A waveguide of width 4 with two bulges

x | 0 | 4 | 6 | 10 | 12 | 14 | 15 | 17 | 23 | 29
ceiling | 4 | 2 | 5 | 7 | 7 | 10 | 7 | 7 | 10 | 5
floor | 0 | 0 | 1 | 2 | 2 | 3 | 2 | 1 | 2 | 1

Two hard walls run straight between these heights, and level beyond them. Bound the eigenvalues λₙ of −∇² below the continuum.

Bounds are rounded outwards (lower ones down, upper ones up), and all levels with the potential V are rounded down. Gaps and percentages come from the printed numbers.

The continuum's edge is π²/16 = 0.6168503. A cross-section of width w costs at least V = π²/w², so the lowest level of −f″ + Vf is a lower bound. Trial states f(x) times the local transverse ground state instead see W = V + (π²(a² + ab + b²)/3 + (a − b)²/4)/w², where a and b are the floor's and ceiling's slopes. So every level of −f″ + Wf is an upper bound (Born–Huang).

x | w | a, b | Ww²
0 to 4 | 4 to 2 | 0, −1/2 | 13π²/12 + 1/16 = 10.75
4 to 6 | 2 to 4 | 1/2, 3/2 | 25π²/12 + 1/4 = 20.81
6 to 10 | 4 to 5 | 1/4, 1/2 | 55π²/48 + 1/64 = 11.32
10 to 12 | 5 | 0, 0 | π² = 9.870
12 to 14 | 5 to 7 | 1/2, 3/2 | 25π²/12 + 1/4 = 20.81
14 to 15 | 7 to 5 | −1, −3 | 16π²/3 + 1 = 53.64
15 to 17 | 5 to 6 | −1/2, 0 | 13π²/12 + 1/16 = 10.75
17 to 23 | 6 to 8 | 1/6, 1/2 | 121π²/108 + 1/36 = 11.09
23 to 29 | 8 to 4 | −1/6, −5/6 | 139π²/108 + 1/9 = 12.81

At the energy edge − κ², the solution that decays on the left starts with f′/f = κ. By Sturm, a level lies lower exactly if f has a node or ends with f′/f < −κ. In unit steps, integrate with each step's least V at κ = 0.63, and with its largest W at κ = 0.56. The integration carries unrounded values.

to x | w there | least V | f′/f | largest W | f′/f
1 | 7/2 | 0.617 | 0.630 | 0.878 | 0.710
2 | 3 | 0.806 | 0.734 | 1.195 | 0.905
3 | 5/2 | 1.097 | 0.902 | 1.721 | 1.161
4 | 2 | 1.579 | 1.137 | 2.689 | 1.525
5 | 3 | 1.097 | 0.965 | 5.203 | 2.204
6 | 4 | 0.617 | 0.710 | 2.312 | 1.454
7 | 17/4 | 0.546 | 0.612 | 0.708 | 0.793
8 | 9/2 | 0.487 | 0.549 | 0.627 | 0.632
9 | 19/4 | 0.437 | 0.497 | 0.559 | 0.548
10 | 5 | 0.395 | 0.451 | 0.502 | 0.485
11 | 5 | 0.395 | 0.432 | 0.395 | 0.390
12 | 5 | 0.395 | 0.424 | 0.395 | 0.347
13 | 6 | 0.274 | 0.337 | 0.832 | 0.617
14 | 7 | 0.201 | 0.238 | 0.578 | 0.555
15 | 5 | 0.201 | 0.177 | 2.146 | 1.284
16 | 11/2 | 0.326 | 0.239 | 0.430 | 0.630
17 | 6 | 0.274 | 0.237 | 0.356 | 0.421
18 | 19/3 | 0.246 | 0.213 | 0.308 | 0.300
19 | 20/3 | 0.222 | 0.177 | 0.276 | 0.209
20 | 7 | 0.201 | 0.134 | 0.249 | 0.127
21 | 22/3 | 0.184 | 0.086 | 0.226 | 0.043
22 | 23/3 | 0.168 | 0.030 | 0.206 | −0.055
23 | 8 | 0.154 | −0.036 | 0.189 | −0.185
24 | 22/3 | 0.154 | −0.107 | 0.238 | −0.310
25 | 20/3 | 0.184 | −0.161 | 0.288 | −0.473
26 | 6 | 0.222 | −0.190 | 0.356 | −0.787
27 | 16/3 | 0.274 | −0.168 | 0.450 | −2.592
28 | 14/3 | 0.347 | −0.055 | 0.588 | node
29 | 4 | 0.453 | 0.171 | 0.801 | –

The first ends above −0.63 with no node, so no level is below 0.2199. The second has a node, so λ₁ ≤ 0.3033. These and finer steps give these levels, where with V only the first is a bound:

step | levels with V | with W
1 | 0.2275, 0.3259, 0.4288, 0.5487 | 0.2979, 0.4918
1/4 | 0.2376, 0.3485, 0.4466, 0.5677 | 0.2850, 0.4686, 0.5950
1/32 | 0.2408, 0.3557, 0.4523, 0.5735 | 0.2815, 0.4619, 0.5869

Cutting off a lead 1.5 widths down with a Robin wall of coefficient κ leaves a tail that costs at least its threshold minus κ². So λₙ is at least the smaller of that and the cut region's n-th level, which finite elements bound by Lehmann–Goerisch. The same functions, with tails that decay at the rate κ, give upper bounds. Binding is the edge minus the upper bound.

n | κ | lower | upper | binding/edge | gap/binding
1 | 0.5922 | 0.266047 | 0.266049 | 56.9% | 0.00057%
2 | 0.449 | 0.415106 | 0.415121 | 32.7% | 0.0074%
3 | 0.3271 | 0.509784 | 0.509803 | 17.4% | 0.018%
4 | 0.1237 | 0.601531 | 0.601538 | 2.48% | 0.046%

Neumann cuts at x = 0 and 29 leave level 5 at or above 0.7292, so exactly four levels lie below the edge. Of the binding energies of the first four, in steps of 1/32, V gives 107%, 129%, 154% and 283%, and W gives 96%, 77%, 28% and nothing.